Cutting the dication of m-divinylbenzene into fragments: lower bounds in the extended Hubbard model

The neutral parent is C₁₀H₁₀, with the SMILES C=Cc1cccc(C=C)c1. Its 10 carbons, numbered in that order, have one π orbital each, and the 10 bonds are 1–2–…–9, 3–10 and 7–10. The Hamiltonian is H = −Σ tᵢⱼhᵢⱼ + U Σ nᵢ↑nᵢ↓ + V Σ (nᵢ − 1)(nⱼ − 1), where hᵢⱼ = Σσ (c†ᵢσ cⱼσ + h.c.) hops along a bond. The hopping tᵢⱼ is 1.1 on 1–2 and 8–9, 0.9 on 2–3 and 7–8, and 1 on the other bonds, with U = 12 and V = 1.5 on the bonds.

We bound E₀, the lowest energy of this finite lattice model with eight π electrons, using interacting pieces of at most six atoms.

Bounds are rounded outwards (lower ones down, upper ones up). Gaps and percentages come from the printed numbers.

From above, the best determinant found, which breaks spin symmetry with |n↑ − n↓| up to 0.97, gives −4.072 and a Lanczos vector of spin 1 over 44,100 determinants gives E₀ ≤ −5.534, with a hopping energy of −7.19. For a lower bound, put xᵢ = nᵢ − 1 and qᵢ = xᵢ²/2. Since Σxᵢ = −2, the on-site terms equal 12Σqᵢ − 12, and any multiple μ(Σxᵢ + 2) can be subtracted. If H is cut into pieces, E₀ is at least the sum of their lowest eigenvalues, each taken over all electron numbers N and spins S (Anderson's bound).

Start with the stars (an atom and its neighbours). A piece that lies inside a larger one is dropped. Each term is shared equally among those of the eight pieces that contain it. Here μ = −4.8, which leaves a constant of −2.4. Like pieces share a row.

piece | how many | N, S | energy ≥
−1.1h₁₂ − 0.45h₂₃ + 12q₁ + 6q₂ + 3q₃ + 4.8x₁ + 2.4x₂ + 1.2x₃ + 1.5x₁x₂ + 0.75x₂x₃ | 2 | 2, 0 | −0.792
−0.45h₂₃ − 0.5(h₃₄ + h₃,₁₀) + 6q₂ + 3q₃ + 4(q₄ + q₁₀) + 2.4x₂ + 1.2x₃ + 1.6(x₄ + x₁₀) + 0.75(x₂x₃ + x₃x₄ + x₃x₁₀) | 2 | 3, 1/2 | −0.744
−0.5(h₃₄ + h₄₅) + 3q₃ + 4(q₄ + q₅) + 1.2x₃ + 1.6(x₄ + x₅) + 0.75(x₃x₄ + x₄x₅) | 2 | 2, 0 | −0.575
−0.5(h₃,₁₀ + h₇,₁₀) + 3(q₃ + q₇) + 4q₁₀ + 1.2(x₃ + x₇) + 1.6x₁₀ + 0.75(x₃x₁₀ + x₇x₁₀) | 1 | 2, 0 | −0.618
−0.5(h₄₅ + h₅₆) + 4(q₄ + q₅ + q₆) + 1.6(x₄ + x₅ + x₆) + 0.75(x₄x₅ + x₅x₆) | 1 | 2, 0 | −0.531

So E₀ ≥ −2.4 − 2×0.792 − 2×0.744 − 2×0.575 − 0.618 − 0.531 = −7.771. The pieces' ground states disagree: ⟨h₂₃⟩ is 0.53 in {2, 3, 4, 10} but 1.06 in {1, 2, 3} (the symmetry-averaged trial state has 0.74), and ⟨q₂⟩ is 0.044 in {2, 3, 4, 10} but 0.178 in {1, 2, 3} (the trial state has 0.119). Moving a little of a term to the piece where it contributes the higher energy raises the sum.

The next table tunes the shares, then adds a free-electron piece that spans the whole graph (its minimum is −Σ|one-electron levels|), and then lets overlapping pieces trade terms Sᵢ·Sⱼ, xᵢxⱼ and longer hops that cancel in the sum. Each entry has its own tuned μ. A linking piece is a bond that those rings miss, with its neighbours if that makes at most six.

pieces | how many | atoms in each | equal | tuned | free piece | trades | gap/hopping energy | seconds
bonds | 10 | 2 | −9.321 | −9.037 | −8.671 | −8.671 | 44% | 0.7
stars | 8 | 3–4 | −7.642 | −6.786 | −6.786 | −6.653 | 16% | 2.5
connected triples | 12 | 3 | −8.239 | −7.224 | −7.224 | −6.999 | 20% | 2.5
hexagons with linking pieces | 3 | 5–6 | −6.347 | −5.982 | −5.982 | −5.900 | 5.1% | 6.7
connected sets of four | 16 | 4 | −7.586 | −6.570 | −6.570 | −6.482 | 13% | 6.8
bonds with all their neighbours | 8 | 4–5 | −7.517 | −6.339 | −6.339 | −6.189 | 9.1% | 5.1

For the hexagons with linking pieces, the three steps remove 45%, 0% and 10% of the equal shares' gap.

Here is a whole certificate on the hexagons with linking pieces, with the shares from the column “trades” rounded. Here μ = −5.03, which leaves a constant of −1.94. One piece is left with no terms. Copies are images under the symmetry (1↔9, 2↔8, 3↔7, 4↔6). A piece's slack is its mean in the symmetry-averaged trial state less its bound.

piece | copies | N, S | energy ≥ | slack
−1.1h₁₂ − 0.9h₂₃ − 0.31h₃₄ − 0.34h₃,₁₀ + 0.07h₄,₁₀ + 12(q₁ + q₂) + 6.97q₃ + 0.48q₄ + 1.04q₁₀ + 5.03(x₁ + x₂) + 2.75x₃ + 0.17x₄ + 0.42x₁₀ + 1.5(x₁x₂ + x₂x₃) + 0.44x₃x₄ + 0.47x₃x₁₀ − 0.39x₄x₁₀ + 0.18S₃·S₄ + 0.21S₃·S₁₀ + 0.05S₄·S₁₀ | 2 | 4, 1 | −1.134 | 0.095
−0.69(h₃₄ + h₆₇) − 0.66(h₃,₁₀ + h₇,₁₀) − (h₄₅ + h₅₆) − 0.07(h₄,₁₀ + h₆,₁₀) + 5.03(q₃ + q₇) + 11.52(q₄ + q₆) + 12q₅ + 9.92q₁₀ + 2.28(x₃ + x₇) + 4.86(x₄ + x₆) + 5.03x₅ + 4.19x₁₀ + 1.06(x₃x₄ + x₆x₇) + 1.03(x₃x₁₀ + x₇x₁₀) + 1.5(x₄x₅ + x₅x₆) + 0.39(x₄x₁₀ + x₆x₁₀) − 0.18(S₃·S₄ + S₆·S₇) − 0.21(S₃·S₁₀ + S₇·S₁₀) − 0.05(S₄·S₁₀ + S₆·S₁₀) | 1 | 5, 1/2 | −1.697 | 0.180

So E₀ ≥ −1.94 − 2×1.134 − 1.697 = −5.905. The slacks of all copies add up to 0.370, which is this certificate's gap up to rounding, and 51% of that lies in the piece on {1, 2, 3, 4, 10} and its image. The best entry in the table of all the cuts gives −5.900 ≤ E₀ ≤ −5.534.